H at 10 bohr from a hard wall, in a magnetic field of 0.1, m = −1: bounding the electron's mean position along the axis from both sides by a moment bootstrap

An electron moves at distance r from a nucleus of charge 1 fixed at the origin. A magnetic field of strength 0.1 is parallel to z. In the symmetric gauge, and with spin left out, it adds 0.1²/8 times the squared distance from the axis, and 0.1/2 times the angular momentum about it. A hard wall confines it to z ≥ −10. E is the lowest level with angular momentum −1 about the z axis. In atomic units
  H = −∇²/2 + V, with V = −1/r + (r² − z²)/800 − 1/20.
Take it as known from a trial state that E ≤ −0.150778. The trial state's other means are not bounds, however. The task is to bound the electron's mean position along the axis in the exact state, without a basis set.

The configurations are |z| ≤ r with z ≥ −10. The lowest state is unique and has no nodes beyond those that its symmetry forces, so it is χ times a function of r and z, where χ = x − iy. As ∇²χ = 0, ∇²(χf) = χΔf, where Δf = ∇²f + 2∇χ·∇f/χ. Then
  |∇r|² = 1, |∇z|² = 1, ∇r·∇z = z/r, Δr = 4/r, Δz = 0.
The quantity to bound is the mean of O = z. In the trial state, which comes from a large variational calculation, this mean is about 0.017 (computed).

Let ψ be the lowest state, ⟨X⟩ the mean of X with weight |ψ|², and g = ∇ ln(ψ/χ). For any function f, ⟨f(H − E)⟩ = 0, which after integrating by parts reads
  ⟨f|g|²/2 + f(V − E) − Δf/4⟩ = 0.
For any vector field Y, integrating by parts gives
  ⟨Y·g + div Y/2⟩ = 0,
where div includes the weight |χ|², so that div(h∇v) = ∇h·∇v + hΔv. Here Y and ∇f must stay bounded near the charges, have no jumps, and grow at most like a power, so that no boundary term is left. The bootstrap keeps a few of these identities, forgets that they come from a wave function, and allows any probability distribution of the configuration and of g that satisfies them. The bound is the most extreme mean of any allowed distribution. An identity that this distribution already satisfies can't improve it alone. One that it violates may not either, if other distributions tie with it. To prove a bound, add the identities with multipliers, so that f and Y become sums. Completing the square in g gives
  ⟨f(V − E) − Δf/4 + div Y/2 − |Y|²/(2f)⟩ ≤ 0, provided that f ≥ 0.
As f ≥ 0, this stays true with E raised to −0.150778. Call the function in these brackets U. Then if O + U ≥ C everywhere, ⟨O⟩ ≥ C, and if O − U ≤ C everywhere, ⟨O⟩ ≤ C. “Proved” means that this was verified rigorously for all configurations by Bernstein subdivision. Proved bounds are rounded outwards. Limits are for ε → 0⁺, and a vanishing probability can still add to a mean that is large there. The distributions are rounded, so they meet even the kept identities only to within about 3% of their terms.

Each round scans a list of 27 simple identities (26 for the upper bound) for single additions, taking each f with its matching Y. It also looks for groups, by adding all the identities up to some degree and, if they gain, dropping the least useful in turn. It sets aside additions that gain too little, are numerically doubtful, or would bring more than 6 new identities or 14 in all. Of the rest it keeps the one with the largest estimate of ln(old gap/new gap)/(n + 1), even if another has a better bound. Here n is the number of identities added, and the gap is to the trial state's mean of O. Any other additions shown are picked afterwards, and only if their bounds are worse and don't nearly tie. The tests on the distributions also come afterwards, and play no part in the choice.

First the lower bound. Start with (1) and (2):
  (1) f = 1: ⟨|g|²⟩/2 − ⟨1/r⟩ + ⟨r² − z²⟩/800 − 1/20 − E = 0.
  (2) Y = ∇r: ⟨∇r·g⟩ + 2⟨1/r⟩ = 0.
These alone give nothing beyond the range of O itself (computed).

Round 1. Some of the candidate identities:
  (3) f = r: ⟨r|g|²⟩/2 − ⟨1/r⟩ − 1 + ⟨r(r² − z²)⟩/800 − ⟨r⟩/20 − E⟨r⟩ = 0.
  (4) Y = r∇r: ⟨r∇r·g⟩ + 5/2 = 0.
  (5) f = z: ⟨z|g|²⟩/2 − ⟨z/r⟩ + ⟨z(r² − z²)⟩/800 − ⟨z⟩/20 − E⟨z⟩ = 0.
  (6) Y = z∇r: ⟨z∇r·g⟩ + 5⟨z/r⟩/2 = 0.
  (7) Y = ∇z: ⟨∇z·g⟩ = 0.
  (8) f = rz²: ⟨rz²|g|²⟩/2 − ⟨r⟩/2 − 2⟨z²/r⟩ − ⟨z²⟩ + ⟨rz²(r² − z²)⟩/800 − ⟨rz²⟩/20 − E⟨rz²⟩ = 0.
  (9) Y = rz²∇r: ⟨rz²∇r·g⟩ + 7⟨z²⟩/2 = 0.
  (10) f = z²: ⟨z²|g|²⟩/2 − 1/2 − ⟨z²/r⟩ + ⟨z²(r² − z²)⟩/800 − ⟨z²⟩/20 − E⟨z²⟩ = 0.
  (11) Y = z²∇r: ⟨z²∇r·g⟩ + 3⟨z²/r⟩ = 0.
Adding identities to those kept so far would give (computed):
  (3) and (4): ⟨O⟩ ≥ −7.5
  (5) and (6): ⟨O⟩ ≥ −9.9
  (7): ⟨O⟩ ≥ −6.6
  (8) and (9): ⟨O⟩ ≥ −4.4
  (10) and (11): ⟨O⟩ ≥ −2.3
Keep (10) and (11). Leaving one of them out would give, for example (computed):
  (10) alone: ⟨O⟩ ≥ −7.6
With f = 2 + 2.7z² and Y = (1 + 1.2z²)∇r, ⟨O⟩ ≥ −2.4 is proved.
The allowed distribution with the smallest ⟨O⟩ is about this one (computed), which no wave function has:
  probability 0.984 at r = 4.86, z = −2.18 (at 117° to +z), with g = −0.452∇r
  probability 0.016 at r = 10, z = −10 (at the wall, along −z), with g = −0.445∇r
  probability 1.1ε² at r = 1/ε, z = 1/ε (far away, along +z), with g = −0.444∇r
  probability 0.024ε at r = ε, z = 0 (at the origin, at 90° to +z), with g = −0.5∇r

Round 2. Some of the candidate identities, tested on this distribution with E = −0.150778:
  (12) Y = r∇z: ⟨r∇z·g⟩ + ⟨z/r⟩/2 = 0.
    Here the left side is 1.04 − 0.23 ≈ 0.81.
  (4) as above.
    Here the left side is −2.23 + 2.50 ≈ 0.27.
  (6) as above.
    Here the left side is 1.04 − 1.14 ≈ −0.10.
  (7) as above.
    Here the left side is 0.207.
  (13) f = rz: ⟨rz|g|²⟩/2 − 3⟨z/r⟩/2 − ⟨z⟩ + ⟨rz(r² − z²)⟩/800 − ⟨rz⟩/20 − E⟨rz⟩ = 0.
    Here the left side is −1.11 + 0.69 + 2.31 − 0.25 + 0.55 − 1.65 ≈ 0.54.
  (14) Y = rz∇r: ⟨rz∇r·g⟩ + 3⟨z⟩ = 0.
    Here the left side is 4.94 − 6.92 ≈ −1.98.
Adding identities to those kept so far would give (computed):
  (12): ⟨O⟩ ≥ −1.50
  (4) and (12): ⟨O⟩ ≥ −1.10
  (6): no gain (meaning under about 1% of what is left to gain)
  (4): no gain
  (7): ⟨O⟩ ≥ −1.73
  (13) and (14): ⟨O⟩ ≥ −2.08
Keep (4) and (12). With f = 88 + 1.54z² and Y = (44 + 1.3r + 0.66z²)∇r + 2.2r∇z, ⟨O⟩ ≥ −1.11 is proved.

Round 3. Some of the candidate identities:
  (15) f = r²: ⟨r²|g|²⟩/2 − 5/2 − ⟨r⟩ + ⟨r²(r² − z²)⟩/800 − ⟨r²⟩/20 − E⟨r²⟩ = 0.
  (16) Y = r²∇r: ⟨r²∇r·g⟩ + 3⟨r⟩ = 0.
  (17) Y = rz∇z: ⟨rz∇z·g⟩ + ⟨r⟩/2 + ⟨z²/r⟩/2 = 0.
Adding identities to those kept so far would give (computed):
  (3): no gain
  (7): no gain
  (6): no gain
  (13) and (14): ⟨O⟩ ≥ −1.08
  (7), (15), (16) and (17): ⟨O⟩ ≥ −0.19
Keep (7), (15), (16) and (17). Leaving one of them out would give, for example (computed):
  (7), (15) and (16) alone: ⟨O⟩ ≥ −0.84
  (7), (15) and (17) alone: ⟨O⟩ ≥ −0.85
With f = 555.2 + 0.9r² + 0.26z² and Y = (277.6 + 6.4r + 1.5r² + 0.4z²)∇r + (2 + 1.78r − 1.47rz)∇z, ⟨O⟩ ≥ −0.2 is proved.
One more round was tried, but did not end in a better proved bound.

Now the upper bound. Start with (1) and (2).
No bound is found with these alone, so the search first adds (10) and (11).
With f = 1 + 2.7z² and Y = (0.6 + 1.2z²)∇r, ⟨O⟩ ≤ 2.4 is proved.
The allowed distribution with the largest ⟨O⟩ is about this one (computed), which no wave function has:
  probability 0.993 at r = 4.85, z = 2.18 (at 63° to +z), with g = −0.456∇r
  probability 0.007 at r = 20, z = 20 (along +z), with g = −0.445∇r
  probability 0.023ε at r = ε, z = 0 (at the origin, at 90° to +z), with g = −0.6∇r

Round 1. Some of the candidate identities, tested on this distribution with E = −0.150778:
  (4) as above.
    Here the left side is −2.26 + 2.50 ≈ 0.24.
  (12) as above.
    Here the left side is −1.05 + 0.23 ≈ −0.82.
  (7) as above.
    Here the left side is −0.207.
Adding identities to those kept so far would give (computed):
  (4) and (12): ⟨O⟩ ≤ 1.10
  (12): ⟨O⟩ ≤ 1.50
  (7): ⟨O⟩ ≤ 1.73
  (4): no gain
Keep (4) and (12). With f = 88 + 1.54z² and Y = (44 + 1.3r + 0.66z²)∇r − 2.2r∇z, ⟨O⟩ ≤ 1.11 is proved.

Round 2. Adding identities to those kept so far would give (computed):
  (7), (15), (16) and (17): ⟨O⟩ ≤ 0.19
  (5) and (6): ⟨O⟩ ≤ 1.02
  (7): no gain
  (13) and (14): ⟨O⟩ ≤ 1.08
  (6): no gain
Keep (7), (15), (16) and (17). Leaving one of them out would give, for example (computed):
  (7), (15) and (16) alone: ⟨O⟩ ≤ 0.84
  (7), (15) and (17) alone: ⟨O⟩ ≤ 0.85
With f = 555.2 + 0.9r² + 0.26z² and Y = (277.6 + 6.4r + 1.5r² + 0.4z²)∇r + (−2 − 1.78r − 1.47rz)∇z, ⟨O⟩ ≤ 0.196 is proved.
One more round was tried, but did not end in a better proved bound.

Together, −0.2 ≤ ⟨O⟩ ≤ 0.196.